Raising a lower bound a few operators at a time: one C=N bond and one lone pair of aminocarbene

Aminocarbene (CH₃N, SMILES [CH]N). Bond lengths in Å: C–N 1.29. We keep 6 electrons in 5 localized RHF/6-31G* orbitals, and freeze the other 10. Filled in the mean field: 1 = σ(C–N), 2 = π(C–N), 3 = sp(C). Empty: 4 = π*(C–N), 5 = σ*(C–N).

Let a_p and b_p remove an up and a down electron from orbital p, and E_pq = a_p†a_q + b_p†b_q. Then H = Σ h_pq E_pq + ½ Σ (pq|rs) (E_pq E_rs − δ_qr E_ps) is defined by these rounded integrals, with h_pq = h_qp and (pq|rs) = (qp|rs) = (rs|pq). Any others are set to zero. That can drop small repulsion integrals, apart from their mean field, which we add to h. With that and the rounding, this H is only a model of the active space. Energies are in millihartree.
h11 = −3807, h22 = −2831, h33 = −2557, h44 = −2520, h55 = −2400, h13 = −96, h15 = 67, h24 = 18, h35 = −152
(11|11) = 837, (11|22) = 588, (11|33) = 436, (11|44) = 525, (11|55) = 716, (22|22) = 571, (22|33) = 340, (22|44) = 444, (22|55) = 530, (33|33) = 639, (33|44) = 507, (33|55) = 486, (44|44) = 557, (44|55) = 544, (55|55) = 686
(12|12) = 71, (13|13) = 18, (14|14) = 21, (15|15) = 156, (23|23) = 10, (24|24) = 101, (25|25) = 27, (34|34) = 63, (35|35) = 39, (45|45) = 40
(11|13) = −6, (11|15) = −64, (11|24) = −37, (11|35) = 55, (22|13) = −7, (22|15) = −88, (22|24) = −93, (22|35) = 39, (33|13) = 23, (33|15) = 85, (33|24) = 86, (33|35) = −9, (44|13) = 9, (44|15) = 47, (44|24) = 50, (44|35) = 11, (55|13) = −2, (55|15) = −15, (55|24) = −7, (55|35) = 33
(12|23) = 5, (12|25) = −18, (12|34) = 23, (12|45) = 41, (13|15) = 20, (13|24) = 13, (13|35) = 16, (14|23) = 9, (14|25) = 21, (14|34) = 15, (14|45) = 14, (15|24) = 96, (15|35) = −14, (23|25) = 7, (23|34) = 23, (23|45) = 8, (24|35) = −12, (25|34) = 8, (34|45) = 23

E₀ is the lowest energy of this finite-basis H for N↑ = 3 up and N↓ = 3 down electrons. Write u_p = a_p†a_p and d_p = b_p†b_p for the occupations. ⟨H⟩ is linear in the moments, the expectation values of normal-ordered products, which make up the reduced density matrices (RDMs). As H is real, we can take the state to be real, so that a product and its adjoint have the same moment. We also average every state over exchanging up and down, so that ⟨d1⟩ = ⟨u1⟩ and so on. Minimizing ⟨H⟩ over all values of the moments that meet a chosen set of necessary conditions is a semidefinite program, and gives a lower bound (the variational 2-RDM method, or bootstrap).

The N-representability conditions that we impose are:
- Sum rules: ⟨(N↑ − 3)X⟩ = ⟨(N↓ − 3)X⟩ = 0, where X is 1, a_p†a_q or b_p†b_q.
- Box bounds: a product of occupations has a moment between 0 and 1, and any other moment is within ±0.5.
- ⟨A†A⟩ ≥ 0 for each single operator A that is a product of one or two creators or annihilators.
- The square O†O has ⟨O†O⟩ ≥ 0 for every real combination O of the operators in a chosen basis, so that their moment matrix ⟨A†B⟩ is positive semidefinite. It has a block for each way of changing N↑ and N↓, up to exchanging them: a†a (with b†b and 1), a†b, aa, ba, a†a†, a†b†, a and a†. Complete blocks give the P (pair), Q (hole pair) and G (particle–hole) conditions.

This H is small enough to diagonalize, so we do that first. To make a trial state, we take the main kets of the exact lowest state, and optimize and round their amplitudes. This trial state, which we don't normalize, gives an upper bound. In its kets, pq creates the singlet pair a_p†b_q† + a_q†b_p†, and pp creates a_p†b_p†.
ψ = 200|11 22 33⟩ − 20|11 33 44⟩ − 19|11 22 44⟩ − 11|22 33 55⟩ + 8|11 24 33⟩ − 7|15 24 33⟩ − 4|11 22 55⟩ − 3|11 33 55⟩ + 3|12 33 45⟩ + 2|11 24 35⟩ − 2|13 22 55⟩ + 2|15 33 44⟩ + 2|33 44 55⟩ − |11 25 34⟩
Its energy is U ≈ −11126.509, and its correlation energy, counted from its first ket, is 42. The orbitals hold 1.99, 1.97, 1.98, 0.05 and 0.02 electrons, each rounded separately. By the gap we mean U minus the lower bound, and by a gain or loss a rise or fall of the lower bound. We also solve with complete blocks beforehand, and use that bound and E₀ to judge our progress and decide when to stop.

We start from 108 operators, and add 4 by a quick search that, after each solve, takes the candidate with the highest estimated gain per operator. That gives this basis:
Complete blocks: a, a†
Block a†a: all but a1†a3, a2†a3, a3†a1, a3†a2, a4†a3, a5†a3, b1†b3, b2†b3, b3†b4, b3†b5, b4†b3 and b5†b3
Block a†b: all but a1†b3, a2†b3, a3†b1, a3†b2, a3†b4, a3†b5, a4†b3 and a5†b3
Block aa: all but a3a1, a3a2, a4a3 and a5a3
Block ba: all but b3a1, b3a2, b1a3, b2a3, b4a3, b5a3, b3a4 and b3a5
Block a†a†: all but a1†a3†, a2†a3†, a3†a4† and a3†a5†
Block a†b†: all but a1†b3†, a2†b3†, a3†b1†, a3†b2†, a3†b4†, a3†b5†, a4†b3† and a5†b3†
The bound is then −11160.2.

At each step we look for single operators or small groups that would rule out the current minimizer, and shortlist them, mainly by cheap estimates that use ψ. We try each candidate by solving again, and keep the one that raises the bound most per operator. Those that we show or work through are picked afterwards: the winner, and a sample that favours large gains and violations. Choices are made before rounding, and ties or very near ties are broken arbitrarily. Gains, losses and computed bounds follow from the rounded gaps, so a very small gain or loss shows as zero. Moments, matrix entries, weights and other diagnostics are each rounded from unrounded values, so they can disagree in the last digits, or show as zero when small. Numbers are computed in floating point unless they are called proved. Proved bounds are rounded outwards, and the windows between them come from the printed numbers, as do percentages. By the minimizer we mean the optimal moments, taken near their analytic centre if they aren't unique.

If a square averages to −v at the minimizer, forcing it up to zero should raise the bound by about kv²/2, where k is its stiffness. A new operator often gains more than that, since it allows other squares too. One extra solve gives the stiffness of every square: 1/k = gᵀ(∇²Φ)⁻¹g, where g is the gradient of that average with respect to the independent moments, and Φ = −μ Σ log det is the interior-point solver's barrier, summed over the blocks and scalar inequalities, at the central path's point with μ = gap/200.

Step 1. The gap is 33.7. We try 24 candidates, and show 12.
(a) The minimizer has ⟨a1†b3†b1a5⟩ = −0.23 (0.00 in ψ; coefficient 80 in ⟨H⟩, counting every term with this moment), ⟨a1†b3†b4a4⟩ = −0.23 (0.00 in ψ; coefficient 60 in ⟨H⟩), ⟨u1d3⟩ = 0.89, ⟨u1d5⟩ = 0.00, ⟨u4d4⟩ = 0.05 and ⟨a1†b5†b4a4⟩ = 0.00. For O = b1a5 + 0.7 b4a4 + 0.4 b3a1,
⟨O†O⟩ = ⟨u1d5⟩ + 0.49⟨u4d4⟩ + 0.16⟨u1d3⟩ + 1.4⟨a1†b5†b4a4⟩ + 0.8⟨a1†b3†b1a5⟩ + 0.56⟨a1†b3†b4a4⟩ = 0.000 + 0.025 + 0.142 + 0.000 − 0.184 − 0.129 = −0.146, against 0.17 in ψ.
Adding b3a1 would give the enlarged matrix the lowest eigenvalue −0.13, whose eigenvector's square has stiffness 520, which suggests a gain of 4.4. It gains 7.2.
(b) The minimizer has ⟨u1u4⟩ = 0.11 (0.02 in ψ), ⟨a2†b3†b4a5⟩ = −0.16 (0.00 in ψ; coefficient 32 in ⟨H⟩), ⟨u3⟩ = 0.89, ⟨u4⟩ = 0.12, ⟨u5⟩ = 0.01, ⟨u2u5⟩ = 0.01, ⟨u3u4⟩ = 0.01 and ⟨a1†a5†a4a2⟩ = 0. For O = a1†a4 + 0.7 a2†a5 + 0.4 b4†b3,
⟨O†O⟩ = [⟨u4⟩ − ⟨u1u4⟩] + 0.49[⟨u5⟩ − ⟨u2u5⟩] + 0.16[⟨u3⟩ − ⟨u3u4⟩] − 1.4⟨a1†a5†a4a2⟩ + 0.8⟨a1†b3†b4a4⟩ + 0.56⟨a2†b3†b4a5⟩ = 0.010 + 0.000 + 0.141 + 0.000 − 0.184 − 0.090 = −0.123, against 0.16 in ψ.
Adding b4†b3 would give eigenvalue −0.10 and stiffness 1900, so we expect 10. It gains 15.0.
(c) The minimizer has ⟨u1⟩ = 0.99, ⟨u1d1⟩ = 0.99 and ⟨u3d5⟩ = 0.01. For O = a1†b1 − a3†b5,
⟨O†O⟩ = [⟨u1⟩ − ⟨u1d1⟩] + [⟨u5⟩ − ⟨u3d5⟩] + 2⟨a1†b3†b1a5⟩ = 0.00 + 0.00 − 0.46 = −0.46, against 0.005 in ψ.
Adding a3†b5 would give eigenvalue −0.30 and stiffness 170, so we expect 7.7. It gains 8.3.
Gains from other candidates: a2†a3 → 10.1; a4†a3 → 12.5; b1†b3 → 11.3; b5†b3 → 2.6; a3†b4 → 6.4; b3a2 → 2.4; a1†b3† → 13.2; a2†b3† → 3.2; a3†b1† → 13.2.
We keep b4†b3, which moves an electron from sp(C) to π*(C–N).

The dual solution is a certificate: it writes ⟨H⟩ as the bound plus nonnegative terms, such as weighted squares. A term's slack is its value in ψ, so the slacks add up to the gap and show where the bound, or ψ, falls short. In a tight certificate, an operator's square can therefore have a large weight only if the operator nearly annihilates ψ. A certificate's split into squares isn't unique, so squares that we quote in different places can come from different splits.

Step 2. The gap is 18.67. We try 24 candidates, and show 8.
Terms with most slack, taking at most one from each block: the square of b2†b5 + 0.99 b1†b4 + 0.98 b3†b2 + 0.64 b1†b2 + … with weight 110 has 5.0; the square of a3†b3† − 0.16 a1†b1† + 0.15 a4†b4† + 0.12 a2†b4† + … with weight 255 has 1.4; the square of b5a5 + 0.47 b4a4 + 0.14 b3a3 + 0.13 b5a1 + … with weight 139 has 1.1.
(a) The minimizer has ⟨a1†b3†b2a4⟩ = −0.16 (0.00 in ψ; coefficient 36 in ⟨H⟩), ⟨u3⟩ = 0.95, ⟨u4⟩ = 0.06, ⟨u1u4⟩ = 0.06 and ⟨u2u3⟩ = 0.94. For O = a1†a4 + b2†b3,
⟨O†O⟩ = [⟨u4⟩ − ⟨u1u4⟩] + [⟨u3⟩ − ⟨u2u3⟩] + 2⟨a1†b3†b2a4⟩ = 0.00 + 0.01 − 0.32 = −0.31, against 0.017 in ψ.
Adding b2†b3 would give eigenvalue −0.19 and stiffness 490, so we expect 8.8. It gains 5.95.
(b) The minimizer has ⟨a1†b3†b1a5⟩ = −0.15 (0.00 in ψ; coefficient 80 in ⟨H⟩), ⟨u5⟩ = 0.01, ⟨u1u3⟩ = 0.95 and ⟨u1u5⟩ = 0.00. For O = a1†a3 + b1†b5,
⟨O†O⟩ = [⟨u3⟩ − ⟨u1u3⟩] + [⟨u5⟩ − ⟨u1u5⟩] + 2⟨a1†b3†b1a5⟩ = 0.00 + 0.01 − 0.30 = −0.29, against 0.014 in ψ.
Adding a1†a3 would give eigenvalue −0.15 and stiffness 320, so we expect 3.6. It gains 7.10.
(c) The minimizer has ⟨u1⟩ = 0.99, ⟨u1d1⟩ = 0.99 and ⟨u3d5⟩ = 0.01. For O = a1†b1 − a3†b5,
⟨O†O⟩ = [⟨u1⟩ − ⟨u1d1⟩] + [⟨u5⟩ − ⟨u3d5⟩] + 2⟨a1†b3†b1a5⟩ = 0.00 + 0.00 − 0.30 = −0.30, against 0.005 in ψ.
Adding a3†b5 would give eigenvalue −0.19 and stiffness 240, so we expect 4.3. It gains 5.01.
Gains from other candidates: a2†a3 → 6.01; a4†b3 → 1.50; b3a4 → 0.74; a1†b3† → 6.19; a3†b1† → 6.19.
We keep a1†a3, which moves an electron from sp(C) to σ(C–N). Since a1†a3 puts an electron into the nearly full σ(C–N), it nearly annihilates ψ, and its square averages to only 0.0070 there. The new certificate has a1†a3 in the square of u4 + u3 + 0.78 a1†a3 + 0.13 b1†b5 − 1.96 + …, with weight 360, and its cross terms with a1†a3 supply 75 of the coefficient 80 of ⟨a1†b3†b1a5⟩ in ⟨H⟩.

Step 3. The gap is 11.57. We try 27 candidates, and show 9.
The off-diagonal moments that lower the minimizer's energy most, relative to ψ, are ⟨a3†a5⟩ = 0.013 (0.001 in ψ; coefficient −608 in ⟨H⟩), ⟨a1†b3†b2a4⟩ = −0.10 (0.00 in ψ; coefficient 36 in ⟨H⟩), ⟨a3†b3†b4a4⟩ = −0.117 (−0.092 in ψ; coefficient 126 in ⟨H⟩) and ⟨a3†b3†b5a5⟩ = −0.06 (−0.02 in ψ; coefficient 78 in ⟨H⟩).
The minimizer has ⟨a2†b3†b2a5⟩ = −0.090 (0.00 in ψ; coefficient 28 in ⟨H⟩), ⟨u2d3⟩ = 0.96 and ⟨u2d5⟩ = 0.0052. For O = b5a2 + 0.1 b2a3,
⟨O†O⟩ = ⟨u2d5⟩ + 0.01⟨u2d3⟩ + 0.2⟨a2†b3†b2a5⟩ = 0.0052 + 0.0096 − 0.0180 = −0.0032, against 0.015 in ψ.
Adding b2a3 would give eigenvalue −0.0058 and stiffness 7900, so we expect 0.13. It gains 0.18.
Other candidates:
add | lowest eigenvector of the enlarged matrix | eigenvalue −v | eigenvector's square in ψ | k | kv²/2 | gain
a2†a3 | 0.7 a2†a3 + 0.5 b1†b4 + 0.5 b2†b5 − 0.06 b3†b2 + … | −0.13 | 0.007 | 620 | 5.2 | 4.18
a3†a2 | 0.6 a3†a2 + 0.5 a3†a4 + 0.3 b5†b4 + 0.3 a1†a4 + … | −0.0035 | 0.014 | 23000 | 0.14 | 0.30
b2†b3 | 0.7 b2†b3 + 0.5 a1†a4 + 0.5 a2†a5 + 0.05 a4†a5 + … | −0.13 | 0.007 | 620 | 5.2 | 4.13
b3†b4 | 0.6 a3†a4 + 0.5 b3†b4 + 0.4 b3†b2 + 0.3 a5†a4 + … | −0.0060 | 0.011 | 11000 | 0.20 | 0.43
b3a2 | 0.9 b2a5 − 0.3 b5a4 + 0.2 b4a5 + 0.1 b3a2 + … | −0.0058 | 0.012 | 7900 | 0.13 | 0.18
a1†b3† | 0.7 a1†b3† + 0.7 a4†b2† + 0.04 a4†b4† − 0.03 a2†b2† + … | −0.10 | 0.002 | 400 | 2.0 | 1.96
a2†b3† | 0.7 a2†b3† + 0.7 a5†b2† − 0.06 a1†b4† + 0.04 a5†b4† + … | −0.085 | 0.0055 | 300 | 1.1 | 1.14
a3†b1† | 0.7 a3†b1† + 0.7 a2†b4† + 0.04 a4†b4† − 0.03 a2†b2† + … | −0.10 | 0.002 | 400 | 2.0 | 1.96
We keep a2†a3, which moves an electron from sp(C) to π(C–N). Since a2†a3 puts an electron into the nearly full π(C–N), it nearly annihilates ψ, and its square averages to only 0.016 there. The new certificate has a2†a3 in the square of a4†a5 + 0.86 a2†a5 − 0.78 a2†a3 − 0.34 b2†b5 + …, with weight 52, and its cross terms with a2†a3 supply all of the coefficient 28 of ⟨a2†b3†b2a5⟩ in ⟨H⟩.

Step 4. The gap is 7.39. We try 29 candidates.
Slack in each block or other part of the certificate, leaving out any that rounds to zero: a†a 5.7, a†b 0.4, ba 0.4, a†a† 0.1, a†b† 0.8.
Terms with most slack: the square of u3 + a1†a5 + 0.88 u4 − 1.94 + … with weight 378 has 2.2; the square of a3†b3† + 0.25 a1†b1† + 0.11 a4†b4† + 0.1 a2†b4† + … with weight 303 has 0.5.
Off the diagonal, the energy is lowered most by ⟨a3†a5⟩ = 0.010 (0.001 in ψ; coefficient −608 in ⟨H⟩), ⟨a3†b3†b5a5⟩ = −0.06 (−0.02 in ψ; coefficient 78 in ⟨H⟩) and ⟨a1†b1†b5a5⟩ = −0.061 (−0.054 in ψ; coefficient 312 in ⟨H⟩).
As a check, we then solve for each operator not yet in block a†a, with these gains: a3†a1 → 0.02; a3†a2 → 0.20; a4†a3 → 0.33; a5†a3 → 1.19; b1†b3 → 0.15; b2†b3 → 0.37; b3†b4 → 0.31; b3†b5 → 0.07; b5†b3 → 1.90.
And for each not yet in block a†b: a1†b3 → 0.23; a2†b3 → 0.01; a3†b1 → 0.04; a3†b2 → 0.01; a3†b4 → 0.00; a3†b5 → 0.32; a4†b3 → 0.00; a5†b3 → 0.17.
And for each not yet in block ba: b3a1 → 0.12; b3a2 → 0.00; b1a3 → 0.12; b2a3 → 0.00; b4a3 → 0.02; b5a3 → 0.04; b3a4 → 0.02; b3a5 → 0.04.
And for each not yet in block a†a†: a1†a3† → 0.00; a2†a3† → 0.24; a3†a4† → 0.99; a3†a5† → 0.08.
And for each not yet in block a†b†: a1†b3† → 0.36; a2†b3† → 0.04; a3†b1† → 0.36; a3†b2† → 0.04; a3†b4† → 0.13; a3†b5† → 0.06; a4†b3† → 0.13; a5†b3† → 0.06.
The same check in block aa gives only gains that round to zero.
The best of these is also the best of our candidates. We keep b5†b3, which moves an electron from sp(C) to σ*(C–N).

Step 5. The gap is 5.49. We try 27 candidates, and show 7.
Terms with most slack: the square of u3 + 0.99 a1†a5 + 0.85 u4 − 1.66 + … with weight 431 has 1.2; the square of a3†b3 − 0.94 a4†b4 − 0.63 a5†b5 − 0.26 a1†b1 + … with weight 67 has 0.25.
Off the diagonal, the energy is lowered most by ⟨a3†a5⟩ = 0.006 (0.001 in ψ; coefficient −608 in ⟨H⟩), ⟨a1†b1†b5a5⟩ = −0.064 (−0.054 in ψ; coefficient 312 in ⟨H⟩), ⟨a1†b3†b4a4⟩ = −0.024 (0.000 in ψ; coefficient 60 in ⟨H⟩) and ⟨a3†b3†b5a5⟩ = −0.036 (−0.019 in ψ; coefficient 78 in ⟨H⟩).
The minimizer has ⟨u4⟩ = 0.030 (0.024 in ψ) and ⟨a1†a3⟩ = 0.0039 (0.0016 in ψ; coefficient −384 in ⟨H⟩). For A = a3†a4† and B = a1†a4†,
⟨A†A⟩ = 1 − ⟨u3⟩ − ⟨u4⟩ + ⟨u3u4⟩ = 0
⟨A†B⟩ = −⟨a1†a3⟩ + ⟨u4a1†a3⟩ = −0.0056, ⟨B†B⟩ = 1 − ⟨u1⟩ − ⟨u4⟩ + ⟨u1u4⟩ = 0.005
So O = A + 0.6B has ⟨O†O⟩ = −0.0049, against 0.0011 in ψ.
Adding a3†a4† would give eigenvalue −0.0040 and stiffness 94000, so we expect 0.75. It gains 1.05.
Other candidates:
add | eigenvector | −v | in ψ | k | kv²/2 | gain
a5†a3 | 0.7 a2†a4 + 0.7 b2†b4 − 0.1 a1†a3 − 0.03 a5†a3 + … | −0.0010 | 0.0012 | 200000 | 0.10 | 0.20
b3†b4 | 0.5 a3†a4 + 0.4 b3†b4 − 0.3 b1†b4 + 0.3 b3†b2 + … | −0.0015 | 0.0015 | 65000 | 0.07 | 0.14
a1†b3 | 0.6 a5†b5 + 0.5 a1†b1 − 0.4 a1†b3 + 0.2 a4†b4 + … | −0.0012 | 0.00056 | 71000 | 0.05 | 0.11
a3†b1 | 0.8 a3†b3 − 0.3 a1†b5 + 0.3 a2†b2 − 0.2 a3†b1 + … | −0.00053 | 0.0018 | 43000 | 0.01 | 0.03
a1†b3† | 0.7 a1†b3† + 0.5 a3†b3† + 0.4 a2†b2† + 0.2 a4†b2† + … | −0.0073 | 0.0012 | 12000 | 0.32 | 0.63
a3†b1† | 0.7 a3†b1† + 0.5 a3†b3† + 0.4 a2†b2† + 0.2 a2†b4† + … | −0.0073 | 0.0012 | 12000 | 0.32 | 0.63
We keep a3†a4†, which puts a pair into sp(C) and π*(C–N).

Step 6. The gap is 4.44. We try 26 candidates, and show 6.
Slack by part: a†a 3.12, a†b 0.31, ba 0.18, a†a† 0.32, a†b† 0.51.
The minimizer has ⟨u3d3⟩ = 0.984 (0.990 in ψ) and ⟨d3a1†a3⟩ = −0.0010 (0.0014 in ψ; coefficient 92 in ⟨H⟩). For A = a3†b1†, B = a3†b3† and C = a4†b4†,
⟨A†A⟩ = 1 − ⟨u1⟩ − ⟨u3⟩ + ⟨u1d3⟩ = 0.0010
⟨A†B⟩ = −⟨a1†a3⟩ + ⟨d3a1†a3⟩ = −0.0042, ⟨B†B⟩ = 1 − 2⟨u3⟩ + ⟨u3d3⟩ = 0.0105
⟨A†C⟩ = ⟨a1†b3†b4a4⟩ = −0.003, ⟨B†C⟩ = ⟨a3†b3†b4a4⟩ = −0.094, ⟨C†C⟩ = 1 − 2⟨u4⟩ + ⟨u4d4⟩ = 0.96
So O = A + B + 0.1C has ⟨O†O⟩ = −0.0067, against 0.00016 in ψ.
Adding a3†b1† would give eigenvalue −0.0053 and stiffness 13000, so we expect 0.18. It gains 0.21.
Other candidates:
add | eigenvector | −v | in ψ | k | kv²/2 | gain
b3†b4 | 0.6 a3†a4 + 0.5 b3†b4 − 0.4 b2†b5 − 0.4 a2†a5 + … | −0.0033 | 0.0023 | 38000 | 0.21 | 0.41
a3†b2 | 0.8 a4†b5 + 0.4 a3†b2 + 0.3 a2†b1 + 0.3 a1†b2 + … | −0.00072 | 0.0017 | 59000 | 0.02 | 0.01
a3†b5 | 0.7 a3†b5 + 0.6 a1†b5 − 0.3 a4†b4 − 0.2 a2†b2 + … | −0.0051 | 0.00053 | 14000 | 0.18 | 0.16
a1†b3† | 0.7 a1†b3† + 0.6 a3†b3† + 0.3 a1†b1† + 0.2 a4†b2† + … | −0.0053 | 0.00067 | 13000 | 0.18 | 0.21
a3†b2† | 0.7 a1†b2† − 0.5 a3†b2† + 0.3 a4†b1† − 0.3 a2†b1† + … | −0.0012 | 0.00036 | 19000 | 0.01 | 0.03
We keep b3†b4, which moves an electron from π*(C–N) to sp(C).

Step 7. The gap is 4.03. We try 24 candidates, and show 13.
Terms with most slack: the square of a1†a5 + 0.75 b1†b5 + 0.72 u3 − 1 + … with weight 414 has 1.0; the square of a3†b3† − 0.69 a2†b2† + 0.33 a2†b4† + 0.33 a4†b2† + … with weight 163 has 0.24; the square of a3†a4† + 0.59 a1†a4† + 0.12 a2†a5† − 0.1 a1†a2† + … with weight 388 has 0.21.
(a) The minimizer has ⟨d5a1†a3⟩ = 0.0047 (0.001 in ψ; coefficient −8 in ⟨H⟩), ⟨u1⟩ = 0.99, ⟨u5⟩ = 0.0093, ⟨u1d5⟩ = 0.0046, ⟨u3d5⟩ = 0.0072, ⟨a1†b1†b5a5⟩ = −0.062 and ⟨a1†b3†b5a5⟩ = 0.005. For O = a1†b5 + 0.9 a3†b5 − 0.06 a5†b1,
⟨O†O⟩ = [⟨u5⟩ − ⟨u1d5⟩] + 0.81[⟨u5⟩ − ⟨u3d5⟩] + 0.0036[⟨u1⟩ − ⟨u1d5⟩] − 1.8⟨d5a1†a3⟩ + 0.12⟨a1†b1†b5a5⟩ + 0.108⟨a1†b3†b5a5⟩ = 0.0047 + 0.0017 + 0.0035 − 0.0085 − 0.0074 + 0.0005 = −0.0055, against 0.00068 in ψ.
Adding a3†b5 would give eigenvalue −0.0041 and stiffness 16000, so we expect 0.13. It gains 0.13.
(b) The minimizer has ⟨u3d3⟩ = 0.984 (0.990 in ψ) and ⟨d3a1†a3⟩ = −0.0004 (0.0014 in ψ; coefficient 92 in ⟨H⟩). For A = a1†b3†, B = a3†b3† and C = a4†b4†,
⟨A†A⟩ = 1 − ⟨u1⟩ − ⟨u3⟩ + ⟨u1d3⟩ = 0.0016
⟨A†B⟩ = −⟨a1†a3⟩ + ⟨d3a1†a3⟩ = −0.0037, ⟨B†B⟩ = 1 − 2⟨u3⟩ + ⟨u3d3⟩ = 0.0107
⟨A†C⟩ = ⟨a1†b3†b4a4⟩ = −0.004, ⟨B†C⟩ = ⟨a3†b3†b4a4⟩ = −0.095, ⟨C†C⟩ = 1 − 2⟨u4⟩ + ⟨u4d4⟩ = 0.97
So O = A + B + 0.1C has ⟨O†O⟩ = −0.0052, against 0.00016 in ψ.
Adding a1†b3† would give eigenvalue −0.0045 and stiffness 15000, so we expect 0.15. It gains 0.20.
Gains from other candidates: a4†a3 → 0.11; a5†a3 → 0.18; b1†b3 → 0.04; a1†b3 → 0.06; a3†b1 → 0.01; b5a3 → 0.05; b3a5 → 0.05; a2†a3† → 0.02; a3†b1† → 0.20; a3†b4† → 0.10; a3†b5† → 0.05.
We keep a1†b3†, which puts a pair into σ(C–N) and sp(C).

Step 8. The gap is 3.83. We try 29 candidates, and show 12.
(a) The minimizer has ⟨u4⟩ = 0.030 (0.024 in ψ). For A = a4†b3†, B = a3†b4†, C = a2†b3† and D = a2†b5†,
⟨A†A⟩ = 1 − ⟨u3⟩ − ⟨u4⟩ + ⟨u3d4⟩ = 0
⟨A†B⟩ = ⟨a3†b4†b3a4⟩ = −0.0013, ⟨B†B⟩ = 1 − ⟨u3⟩ − ⟨u4⟩ + ⟨u3d4⟩ = 0
⟨A†C⟩ = −⟨a2†a4⟩ + ⟨d3a2†a4⟩ = −0.0013, ⟨B†C⟩ = ⟨a2†b3†b4a3⟩ = −0.0004, ⟨C†C⟩ = 1 − ⟨u2⟩ − ⟨u3⟩ + ⟨u2d3⟩ = 0.003
⟨A†D⟩ = ⟨a2†b5†b3a4⟩ = −0.0039, ⟨B†D⟩ = ⟨a2†b5†b4a3⟩ = −0.0022, ⟨C†D⟩ = −⟨a3†a5⟩ + ⟨d2a3†a5⟩ = −0.002, ⟨D†D⟩ = 1 − ⟨u2⟩ − ⟨u5⟩ + ⟨u2d5⟩ = 0.013
So O = A + 0.8B + 0.4C + 0.4D has ⟨O†O⟩ = −0.0060, against 0.0014 in ψ.
Adding a2†b3†, a3†b4† and a4†b3† would give eigenvalue −0.0050 and stiffness 19000, so we expect 0.24. They gain 0.59, and separately they gain 0.03, 0.16 and 0.16.
(b) The minimizer has ⟨u4⟩ = 0.030 (0.024 in ψ) and ⟨a1†a3⟩ = 0.0035 (0.0016 in ψ; coefficient −384 in ⟨H⟩). For A = a4†b3†, B = a4†b1† and C = a5†b2†,
⟨A†A⟩ = 1 − ⟨u3⟩ − ⟨u4⟩ + ⟨u3d4⟩ = 0
⟨A†B⟩ = −⟨a1†a3⟩ + ⟨d4a1†a3⟩ = −0.0028, ⟨B†B⟩ = 1 − ⟨u1⟩ − ⟨u4⟩ + ⟨u1d4⟩ = 0.004
⟨A†C⟩ = ⟨a2†b5†b4a3⟩ = −0.0022, ⟨B†C⟩ = ⟨a1†b4†b5a2⟩ = −0.003, ⟨C†C⟩ = 1 − ⟨u2⟩ − ⟨u5⟩ + ⟨u2d5⟩ = 0.013
So O = A + 0.6B + 0.2C has ⟨O†O⟩ = −0.0030, against 0.00074 in ψ.
Adding a4†b3† would give eigenvalue −0.0027 and stiffness 31000, so we expect 0.11. It gains 0.16.
Gains from other candidates: a3†a2 → 0.03; a4†a3 → 0.12; a5†a3 → 0.18; b1†b3 → 0.04; b3†b5 → 0.15; a1†b3 → 0.14; a3†a5† → 0.07; a3†b2†, a3†b4† and a4†b3† → 0.59; a3†b4† → 0.16; a3†b4† and a4†b3† → 0.30.
We keep a2†b3†, a3†b4† and a4†b3†.

Step 9. The gap is 3.24. We try 28 candidates, and show 8.
(a) The minimizer has ⟨a3†b5†b3a5⟩ = −0.0026 (0.0003 in ψ; coefficient 78 in ⟨H⟩). For A = a3†a5, B = b3†b5, C = a2†a4 and D = a4†a2,
⟨A†A⟩ = ⟨u5⟩ − ⟨u3u5⟩ = 0.0023
⟨A†B⟩ = ⟨a3†b5†b3a5⟩ = −0.0026, ⟨B†B⟩ = ⟨u5⟩ − ⟨u3u5⟩ = 0.0023
⟨A†C⟩ = −⟨a2†a5†a4a3⟩ = −0.0024, ⟨B†C⟩ = ⟨a2†b5†b3a4⟩ = −0.0034, ⟨C†C⟩ = ⟨u4⟩ − ⟨u2u4⟩ = 0.017
⟨A†D⟩ = ⟨a2†a3†a5a4⟩ = 0.025, ⟨B†D⟩ = ⟨a2†b3†b5a4⟩ = 0.016, ⟨C†D⟩ = 0, ⟨D†D⟩ = ⟨u2⟩ − ⟨u2u4⟩ = 0.97
So O = A + B + 0.3C − 0.04D has ⟨O†O⟩ = −0.0043, against 0.0010 in ψ.
Adding b3†b5 would give eigenvalue −0.0030 and stiffness 42000, so we expect 0.19. It gains 0.21.
(b) The minimizer has ⟨u5⟩ = 0.0089 (0.0081 in ψ) and ⟨u1d5⟩ = 0.00446 (0.00473 in ψ). For A = a1†b5†, B = a5†b1† and C = a3†b5†,
⟨A†A⟩ = 1 − ⟨u1⟩ − ⟨u5⟩ + ⟨u1d5⟩ = 0.00302
⟨A†B⟩ = ⟨a1†b5†b1a5⟩ = 0.002978, ⟨B†B⟩ = 1 − ⟨u1⟩ − ⟨u5⟩ + ⟨u1d5⟩ = 0.00302
⟨A†C⟩ = −⟨a1†a3⟩ + ⟨d5a1†a3⟩ = −0.00319, ⟨B†C⟩ = ⟨a1†b5†b3a5⟩ = −0.00187, ⟨C†C⟩ = 1 − ⟨u3⟩ − ⟨u5⟩ + ⟨u3d5⟩ = 0.011
So O = A − 0.9B + 0.1C has ⟨O†O⟩ = −0.000086, against 0.00051 in ψ.
Adding a3†b5† would give eigenvalue −0.00036 and stiffness 340000, so we expect 0.02. It gains 0.08.
Gains from other candidates: a3†a2 → 0.02; a5†a3 → 0.19; b2†b3 → 0.02; a1†b3 → 0.15; a3†b5 → 0.13; a3†b5† and a5†b3† → 0.09.
We keep b3†b5, which moves an electron from σ*(C–N) to sp(C).

Step 10. The gap is 3.03. We try 26 candidates, and show 8.
add | eigenvector | −v | in ψ | k | kv²/2 | gain
a5†a3 | 0.5 a2†a4 + 0.5 b2†b4 − 0.4 b3†b5 − 0.03 a5†a3 + … | −0.00056 | 0.0010 | 540000 | 0.08 | 0.12
a3†b1 | 0.7 a1†b1 − 0.6 a3†b3 + 0.4 a5†b5 + 0.1 a3†b1 + … | −0.00011 | 0.0010 | 30000 | <0.01 | 0.00
a3†b5 | 0.7 a3†b5 − 0.6 a4†b4 + 0.3 a2†b4 − 0.3 a5†b5 + … | −0.0021 | 0.00094 | 21000 | 0.05 | 0.08
a2†a3† | 0.7 a2†a3† + 0.6 a1†a4† + 0.4 a2†a5† + 0.2 a3†a4† + … | −0.00025 | 0.00024 | 150000 | <0.01 | 0.01
a3†a5† | 0.8 a1†a5† + 0.6 a2†a4† + 0.1 a3†a5† | −0.00013 | 0.00015 | 1200000 | 0.01 | 0.02
a3†b1† | 0.6 a1†b3† + 0.6 a3†b1† + 0.2 a2†b4† + 0.2 a4†b2† + … | −0.0013 | 0.0010 | 16000 | 0.01 | 0.03
a3†b5† | 0.5 a3†b3† − 0.4 a2†b2† + 0.4 a4†b2† − 0.2 a3†b5† + … | −0.00027 | 0.00060 | 550000 | 0.02 | 0.06
a5†b3† | 0.5 a3†b3† − 0.4 a2†b2† + 0.4 a1†b5† − 0.2 a5†b3† + … | −0.00025 | 0.00054 | 570000 | 0.02 | 0.05
We keep a5†a3, which moves an electron from sp(C) to σ*(C–N).

With 12 operators added, the bound is −11129.416 and the gap is 2.907. We stop here, because little is left to gain in this way.

To judge what completing one block would gain, we can add up kv²/2 over the negative eigenvectors that it would have at the last minimizer:
block | lowest eigenvalue | Σ kv²/2 | gain
a†a | −0.00037 | 0.039 | 0.112
a†b | −0.0026 | 0.081 | 0.214
aa | 0.0007 | 0 | 0.000
ba | −0.00024 | 0.010 | 0.033
a†a† | −0.00043 | 0.033 | 0.069
a†b† | −0.0019 | 0.042 | 0.088
Completing every block, which gives all of P, Q and G, would leave a gap of 2.396. Adding the T1 and T2 conditions as well, ⟨O†O + OO†⟩ ≥ 0 for every cubic O, would leave 0.740.

The sum-of-squares certificate for the conditions that we chose, rounded to rational numbers and verified in exact arithmetic, proves E₀ ≥ −11129.416. These are some of its main squares:
weight | operator | slack
729 | a1†a5 + 0.64 b1†b5 + 0.36 a2†a4 − 0.18 b3†b5 + … | 0.39
354 | a3†b3† + 0.25 a1†b3† + 0.16 a4†b2† + 0.11 a4†b4† + … | 0.16
307 | a4†a5 + 0.6 a2†a1 + 0.53 a2†a5 + 0.25 b2†b1 + … | 0.33
266 | b1†b5 − 0.44 b3†b5 + 0.37 b2†b4 + 0.35 u3 + … | 0.08
187 | u3 + 0.75 u4 + 0.71 u2 − 1.7 + … | 0.37
77 | a2†a4 + 0.98 b2†b4 + 0.34 a3†a5 − 0.48 + … | 0.09
To see why a3†b3† and a4†b4† go together, note that a3†b3†|11 22 44⟩ = a4†b4†|11 22 33⟩. These kets have amplitudes −19 and 200 in ψ, so they cancel in a3†b3† + 0.095 a4†b4†. Its square averages to 0.00042 in ψ, against 0.0091 for a3†b3† alone.
Note that u3|11 22 33⟩ = |11 22 33⟩. So this ket of ψ is annihilated by u3 − 1. Its square averages to 0.010 in ψ, against 1.0 for u3 alone.

With the trial state, we have proved −11129.416 ≤ E₀ ≤ −11126.508, a window of 2.908, or 6.9% of ψ's correlation energy. Our earlier diagonalization gave E₀ ≈ −11127.217, so the lower bound is off by 2.199 and the upper by 0.709.